A lower bound worked in full for the Tl atom, (3e, 4o)

H is the Coulomb Hamiltonian of 3 electrons in the 4 natural orbitals of a ²B₃u CASSCF/def2-TZVP (core potential on Tl) solution, with 9 inner orbitals (3 ag, 1 b₁g, 1 b₂g, 1 b₃g, 1 b₁u, 1 b₂u, 1 b₃u) kept full.

Orbitals (D2h labels):
1 (ag): 6s
2 (b₃u), 3 (b₁u), 4 (b₂u): 6p

With E_pq = Σ_σ a†_pσ a_qσ, and leaving out the constant energy of the nuclei and inner orbitals, H = Σ h_pq E_pq + ½ Σ (pq|rs)(E_pq E_rs − δ_qr E_ps). The integrals below, rounded to whole millihartrees (mEh), define this finite model, whose lower bounds say nothing about the continuum. Those not related to them by permutation symmetry are zero.
h₁₁ = −1068, h₂₂ = −687, h₃₃ = −721, h₄₄ = −721
(11|11) = 358, (22|22) = 255, (33|33) = 373, (44|44) = 373, (11|22) = 272, (11|33) = 350, (11|44) = 350, (22|33) = 261, (22|44) = 261, (33|44) = 326
(12|12) = 44, (13|13) = 83, (14|14) = 83, (23|23) = 14, (24|24) = 14, (34|34) = 24

Enclose its lowest doublet energy E by a trial state and a certificate short enough to check.

Energy bounds are rounded outwards (lower ones down, upper ones up), and floors on eigenvalues and the certificate's constant are rounded down. Gaps come from the printed energies.

The determinant Φ with occupations |2100⟩ has E₀ = 2h₁₁ + h₂₂ + (11|11) + 2(11|22) − (12|12) = −1965. These orthogonal functions have its spin:
E₃₁²Φ/2, with coupling to Φ (13|13) = 83, lies −2h₁₁ + 2h₃₃ − (11|11) + (33|33) − 2(11|22) + 2(22|33) + (12|12) − (23|23) = 717 above it
E₄₁²Φ/2, with coupling to Φ (14|14) = 83, lies −2h₁₁ + 2h₄₄ − (11|11) + (44|44) − 2(11|22) + 2(22|44) + (12|12) − (24|24) = 717 above it
On Φ and these, H − E₀ has the lower triangle [0; 83, 717; 83, 24, 717]. The coefficients 1, −0.11, −0.11 give E ≤ −1965 − 18.5878/1.0242 ≤ −1983.14. Full CI, which is numerically exact, gives E ≤ −1983.149, so the correlation energy E₀ − E is 18.149 mEh.

On 3 electrons, H is a sum over pairs of K = (h + h′)/2 + v, where h and h′ act on the pair's two electrons and v is their repulsion. A doublet has on average 1.5 singlet and 1.5 triplet pairs. Each costs at least K's lowest eigenvalue for its spin (the D condition). The normalized pair 11 has 2×(−1068)/2 + 358 = −710.0, and 12 has (−1068 − 687)/2 + 272 ± 44. Here are K's blocks, as rounded lower triangles, each with a floor on its eigenvalues that was proved by exact elimination.
Singlet 11, 22, 33, 44: [−710.0; 44.0, −432.0; 83.0, 14.0, −348.0; 83.0, 14.0, 24.0, −348.0] ≥ −747.3
Singlet 12: −561.5
Singlet 13: −461.5
Singlet 14: −461.5
Singlet 23: −429.0
Singlet 24: −429.0
Singlet 34: −371.0
Triplet 12: −649.5
Triplet 13: −627.5
Triplet 14: −627.5
Triplet 23: −457.0
Triplet 24: −457.0
Triplet 34: −419.0
So E ≥ −1.5×747.3 − 1.5×649.5 = −2095.2, a gap of 617% of the correlation energy.

Holes give the Q condition. The full shell has the Fock elements F₁₁ = −1068 + 358 + 2×272 − 44 + 2×350 − 83 + 2×350 − 83 = 1024, F₂₂ = −687 + 255 + 2×272 − 44 + 2×261 − 14 + 2×261 − 14 = 1084, F₃₃ = −721 + 373 + 2×350 − 83 + 2×261 − 14 + 2×326 − 24 = 1405 and F₄₄ = −721 + 373 + 2×350 − 83 + 2×261 − 14 + 2×326 − 24 = 1405, and the energy tr(h + F) = 1721. Its 5 holes have −F for h and the same repulsion, and form 4 singlet and 6 triplet pairs.
Singlet 11, 22, 33, 44: [−154.0; 44.0, −287.0; 83.0, 14.0, −329.5; 83.0, 14.0, 24.0, −329.5] ≥ −369.7
Singlet 12: −211.0
Singlet 13: at least −174.3
Singlet 14: at least −174.3
Singlet 23: at least −347.3
Singlet 24: at least −347.3
Singlet 34: −352.5
Triplet 12: −299.0
Triplet 13: at least −340.3
Triplet 14: at least −340.3
Triplet 23: at least −375.3
Triplet 24: at least −375.3
Triplet 34: −400.5
So E ≥ 1721 − 4×369.7 − 6×400.5 = −2160.8, a gap of 979%.

Subtracting squares first does better. Let γ_pq = ⟨E_pq⟩ and Γ_pq,rs = Σ_στ ⟨a†_pσ a†_qτ a_sτ a_rσ⟩ = Γ_qp,sr = Γ_rs,pq in a real state, so that ⟨H⟩ = Σ h_pq γ_pq + ½ Σ (pr|qs) Γ_pq,rs. ‖B‖² is ⟨B†B⟩ summed over any spin components, P†_pq = a†_p↑a†_q↓ + a†_q↑a†_p↓ (one term if p = q), and σ_pq = a†_p σ a_q with Pauli's matrices.
s₁ = ‖σ₁₁‖² = 3γ₁₁ − 3Γ₁₁,₁₁
s₂ = ‖P†₁₁ + 0.11P†₃₃ + 0.11P†₄₄ + 0.09P†₂₂‖² = 1.0323 − γ₁₁ − 0.0081γ₂₂ − 0.0121γ₃₃ − 0.0121γ₄₄ + 0.5Γ₁₁,₁₁ + 0.00405Γ₂₂,₂₂ + 0.00605Γ₃₃,₃₃ + 0.00605Γ₄₄,₄₄ + 0.09Γ₁₁,₂₂ + 0.11Γ₁₁,₃₃ + 0.11Γ₁₁,₄₄ + 0.0099Γ₂₂,₃₃ + 0.0099Γ₂₂,₄₄ + 0.0121Γ₃₃,₄₄
s₃ = ‖E₁₂‖² = γ₂₂ + Γ₁₂,₂₁
s₄ = ‖E₁₄ + 0.12E₄₁‖² = 0.0144γ₁₁ + γ₄₄ + 1.0144Γ₁₄,₄₁ + 0.24Γ₁₁,₄₄
s₅ = ‖E₁₃ + 0.12E₃₁‖² = 0.0144γ₁₁ + γ₃₃ + 1.0144Γ₁₃,₃₁ + 0.24Γ₁₁,₃₃

In ⟨H⟩ − 75.9s₁ − 465s₂ − 30s₃ − 96.2s₄ − 96.2s₅, these coefficients change:
constant: −1.0323×465 ≥ −480.02
γ₁₁: −1068 − 3×75.9 + 465 − 0.0144×96.2 − 0.0144×96.2 ≈ −833.47
γ₂₂: −687 + 0.0081×465 − 30 ≈ −713.23
γ₃₃: −721 + 0.0121×465 − 96.2 ≈ −811.57
γ₄₄: −721 + 0.0121×465 − 96.2 ≈ −811.57
Γ₁₁,₁₁: 179 + 3×75.9 − 0.5×465 = 174.2
Γ₁₂,₂₁: 44 − 30 = 14
Γ₁₃,₃₁: 83 − 1.0144×96.2 ≈ −14.59
Γ₁₄,₄₁: 83 − 1.0144×96.2 ≈ −14.59
Γ₂₂,₂₂: 127.5 − 0.00405×465 ≈ 125.62
Γ₃₃,₃₃: 186.5 − 0.00605×465 ≈ 183.69
Γ₄₄,₄₄: 186.5 − 0.00605×465 ≈ 183.69
Γ₁₁,₂₂: 44 − 0.09×465 = 2.15
Γ₁₁,₃₃: 83 − 0.11×465 − 0.24×96.2 ≈ 8.76
Γ₁₁,₄₄: 83 − 0.11×465 − 0.24×96.2 ≈ 8.76
Γ₂₂,₃₃: 14 − 0.0099×465 ≈ 9.4
Γ₂₂,₄₄: 14 − 0.0099×465 ≈ 9.4
Γ₃₃,₄₄: 24 − 0.0121×465 ≈ 18.37
Sharing each, unrounded, among its equal moments gives new integrals, and a new K.
Singlet 11, 22, 33, 44: [−485.07; 2.15, −462.00; 8.76, 9.40, −444.20; 8.76, 9.40, 18.37, −444.20] ≥ −487.57
Singlet 12: at least −487.36
Singlet 13: at least −487.11
Singlet 14: at least −487.11
Singlet 23: at least −487.41
Singlet 24: at least −487.41
Singlet 34: at least −461.58
Triplet 12: at least −515.36
Triplet 13: at least −457.94
Triplet 14: at least −457.94
Triplet 23: at least −515.41
Triplet 24: at least −515.41
Triplet 34: at least −509.58
So E ≥ −480.02 − 1.5×487.57 − 1.5×515.41 = −1984.49, a gap of 7.4%, and with the short trial state −1984.49 ≤ E ≤ −1983.14.

What each square buys, with the weights optimized afresh each time:
square | E ≥ with those up to it | E ≥ with all but it
s₁ | −2017.1 | −1998.2
s₂ | −1991.9 | −1997.7
s₃ | −1987.7 | −1988.4
s₄ | −1986.7 | −1986.7
s₅ | −1984.3 | −1986.7

A semidefinite program over all squares of aa, a†a† and a†a (DQG) certifies −1983.998 (a gap of 4.7%, in 0.02 s). Adding T1 and T2′, the sums of two squares of cubic operators whose three-electron terms cancel, gives −1983.150 (exact but for rounding).